Choosing moments to bound the energy of a seven-site cluster with 16 bonds in the attractive Hubbard model

The seven sites have one orbital each, and the 16 bonds are 1–2–…–7, 1–4, 1–5, 1–7, 2–4, 2–5, 2–7, 3–5, 3–7, 4–7 and 5–7. The Hamiltonian is H = −t Σ hᵢⱼ + U Σ nᵢ↑nᵢ↓, where hᵢⱼ = Σσ (c†ᵢσ cⱼσ + h.c.) hops along a bond. Here t = 1 and U = −4, so energies are in units of t.

E₀ is the lowest energy of this finite lattice model with four electrons. Which of 10 families of constraints raise a lower bound on it most cheaply?

Bounds are rounded outwards (lower ones down, upper ones up), and in the table of candidates, shares between 1.5% and 2% are rounded down. Unless stated otherwise, gaps and percentages come from the printed numbers.

The one-electron levels are −4.860, −0.574, 0, 1 (twice), 1.434 and 2, so four free electrons close a shell below a gap of 0.574, at a total of −10.87. With the interaction, the best determinant found gives E₀ ≤ −14.65466, and a Lanczos vector of spin 0 over 441 determinants gives E₀ ≤ −14.97817. Their difference, 0.32351, serves as the correlation energy.

A ground state makes the matrix ⟨A†B⟩ positive semidefinite for A, B in any list of operators, and has ⟨A†(Σnᵢ − 4)⟩ = 0, so the least ⟨H⟩ under these conditions is a lower bound. The first list has 1, cᵢσ, nᵢ, nᵢ↑nᵢ↓, cᵢ↑cᵢ↓, the spins Sᵢ and their adjoints. Averaging over spin rotations and the eight permutations of the sites that preserve H leaves 68 unknown moments, and the bound is −18.86733, which up to rounding is the free value plus U for two pairs. No state has the optimal moments found. They make site 5 empty, single and double with probabilities p₀ = 0.751, p₁ = 0.000 and p₂ = 0.249, for which Cauchy–Schwarz limits √(⟨h₁₅⟩² + ⟨h₂₅⟩² + ⟨h₃₅⟩² + ⟨h₄₅⟩² + ⟨h₅₆⟩² + ⟨h₅₇⟩²) to √(8p₁)(√p₀ + √p₂) = 0.00, yet they have √(0.452² + 0.454² + 0.452² + 0.454² + 1.086² + 0.995²) = 1.73.

At site 1 the equations of motion are
  [c₁↑, H] = −c₂↑ − c₄↑ − c₅↑ − c₇↑ − 4n₁↓c₁↑,
  [n₁↓c₁↑, H] = −4n₁↓c₁↑ − (n₁↓c₂↑ − S⁻₁c₂↓ + c†₂↓c₁↑c₁↓) − (n₁↓c₄↑ − S⁻₁c₄↓ + c†₄↓c₁↑c₁↓) − (n₁↓c₅↑ − S⁻₁c₅↓ + c†₅↓c₁↑c₁↓) − (n₁↓c₇↑ − S⁻₁c₇↓ + c†₇↓c₁↑c₁↓).
They suggest some of these 10 candidates, each taken together with adjoints, spin-rotated images and i ↔ j:
- Hubbard operators: nᵢ↓cᵢ↑ on the 7 sites
- bond hops: c†ᵢσ cⱼσ′ on the 16 bonds
- bond pairs: cᵢσ cⱼσ′ on the 16 bonds
- spin-dressed electrons: Sᶻᵢcⱼ↑ + S⁻ᵢcⱼ↓ on the 16 bonds
- pair-dressed holes: c†ⱼ↓cᵢ↑cᵢ↓ on the 16 bonds
- spin-3/2 operators: S⁺ᵢcⱼ↓ on the 16 bonds
- distant pair dressings: c†ₖ↓cᵢ↑cᵢ↓ on the 5 pairs i, k two bonds apart
- distant pairs: cᵢσ cₖσ′ on the 5 pairs i, k two bonds apart
- two-site density matrices: ρ ⪰ 0 on the 16 bonds
- stationarity conditions: ⟨[H, A†B]⟩ = 0, true of any eigenstate, for A and B of the form cᵢ↑ or nᵢ↓cᵢ↑

Each round tries every candidate left. The table gives the share of the remaining gap that it closes, and in brackets the moments that it adds. Of those that close at least 2% and a third of the round's largest share, the best per added moment is kept. A row ends when its family is kept. We stop after six rounds. Figures for sets whose bounds aren't printed use unrounded values.

candidate | round 1 | round 2 | round 3 | round 4 | round 5 | round 6
Hubbard operators | 91% (24) | 77% (8)
bond hops | 88% (128) | 70% (118) | 35% (118) | 29% (114)
bond pairs | 21% (87) | 7% (77) | 1% (77) | 0.2% (69) | 35% (3)
spin-dressed electrons | 65% (143) | 20% (127) | 37% (142) | 44% (180) | 37% (144) | 22% (144)
pair-dressed holes | 0% (127) | 24% (117) | 29% (153) | 28% (207) | 60% (148) | 58% (148)
spin-3/2 operators | 0% (136) | 12% (124) | <0.1% (124) | 0.1% (124) | 5% (88) | 6% (88)
distant pair dressings | 0% (32) | 1.5% (32) | 30% (42)
distant pairs | 0% (23) | 1% (23) | 0% (18) | 14% (9) | 11% (3) | 46% (17)
two-site density matrices | 62% (16)
stationarity conditions | 0% (27) | 6% (23) | 0.2% (21) | 3% (21) | 16% (8) | 11% (8)

round | added | moments | largest block | seconds for the kept set | E₀ ≥ | gap/correlation energy
1 | two-site density matrices | 84 | 8 | 0.08 | −16.44688 | 454%
2 | Hubbard operators | 92 | 8 | 0.09 | −15.32167 | 106%
3 | distant pair dressings | 134 | 13 | 0.1 | −15.21851 | 74%
4 | bond hops | 248 | 18 | 0.2 | −15.14980 | 53%
5 | bond pairs | 251 | 18 | 0.2 | −15.09056 | 35%
6 | distant pairs | 268 | 18 | 0.2 | −15.03885 | 19%

The pair-dressed holes work together with the two-site density matrices: they raise the bound by under 0.001 in round 1, but by 0.347 in round 2. Once the Hubbard operators are in, the gain from bond hops falls from 1.032 to 0.121. Leaving one family out of the final set multiplies its gap by 1.03 (two-site density matrices), 1.90 (Hubbard operators), 1.30 (distant pair dressings), 2.9 (bond hops), 2.5 (bond pairs) and 1.85 (distant pairs).

Here are some uncertified moments of the optima found, beside the symmetry-averaged trial state's.

moment | round 1 | round 2 | round 6 | trial state
⟨n₁⟩ | 0.434 | 0.470 | 0.324 | 0.283
⟨n₂⟩ | 0.515 | 0.455 | 0.441 | 0.443
⟨n₅⟩ | 0.509 | 0.440 | 0.405 | 0.395
⟨n₆⟩ | 1.084 | 1.270 | 1.660 | 1.756
⟨n₁↑n₁↓⟩ | 0.160 | 0.158 | 0.073 | 0.047
⟨n₂↑n₂↓⟩ | 0.178 | 0.113 | 0.095 | 0.089
⟨n₅↑n₅↓⟩ | 0.174 | 0.098 | 0.079 | 0.068
⟨n₆↑n₆↓⟩ | 0.500 | 0.576 | 0.764 | 0.811
⟨h₁₂⟩ | 0.701 | 0.660 | 0.650 | 0.655
⟨h₁₅⟩ | 0.541 | 0.535 | 0.515 | 0.520
⟨h₂₄⟩ | 0.807 | 0.781 | 0.811 | 0.827
⟨h₂₅⟩ | 0.512 | 0.578 | 0.610 | 0.625
⟨h₅₆⟩ | 0.852 | 0.712 | 0.672 | 0.662
⟨h₅₇⟩ | 0.826 | 0.777 | 0.759 | 0.754

With the multipliers checked in interval arithmetic, the families kept give −15.03885 ≤ E₀ ≤ −14.97817. For other values of U, here is the bracket with the first list and Hubbard operators, and the share of it that one more family closes.

U | −8 | −2 | 1 | 2 | 4 | 8 | 16
E₀ ≤ | −20.455 | −12.708 | −10.158 | −9.670 | −9.213 | −8.616 | −8.019
E₀ ≥ | −21.141 | −12.871 | −10.287 | −10.077 | −9.821 | −9.451 | −9.003
bond hops | 27% | 53% | 57% | 40% | 43% | 45% | 44%
bond pairs | 0% | 0% | 40% | 20% | 25% | 27% | 25%
spin-dressed electrons | 21% | 54% | 88% | 76% | 81% | 80% | 77%
pair-dressed holes | 16% | 40% | 31% | 12% | 16% | 19% | 21%
spin-3/2 operators | 0% | 0% | 0% | 0% | 0% | 0% | 0%
distant pair dressings | 14% | 37% | 22% | 20% | 22% | 23% | 22%
distant pairs | 0% | 0% | <0.1% | 0% | 0% | 0% | 0.2%
two-site density matrices | 9% | 17% | 15% | 15% | 24% | 29% | 28%
stationarity conditions | 2% | 1% | 2% | 2% | 5% | 12% | 22%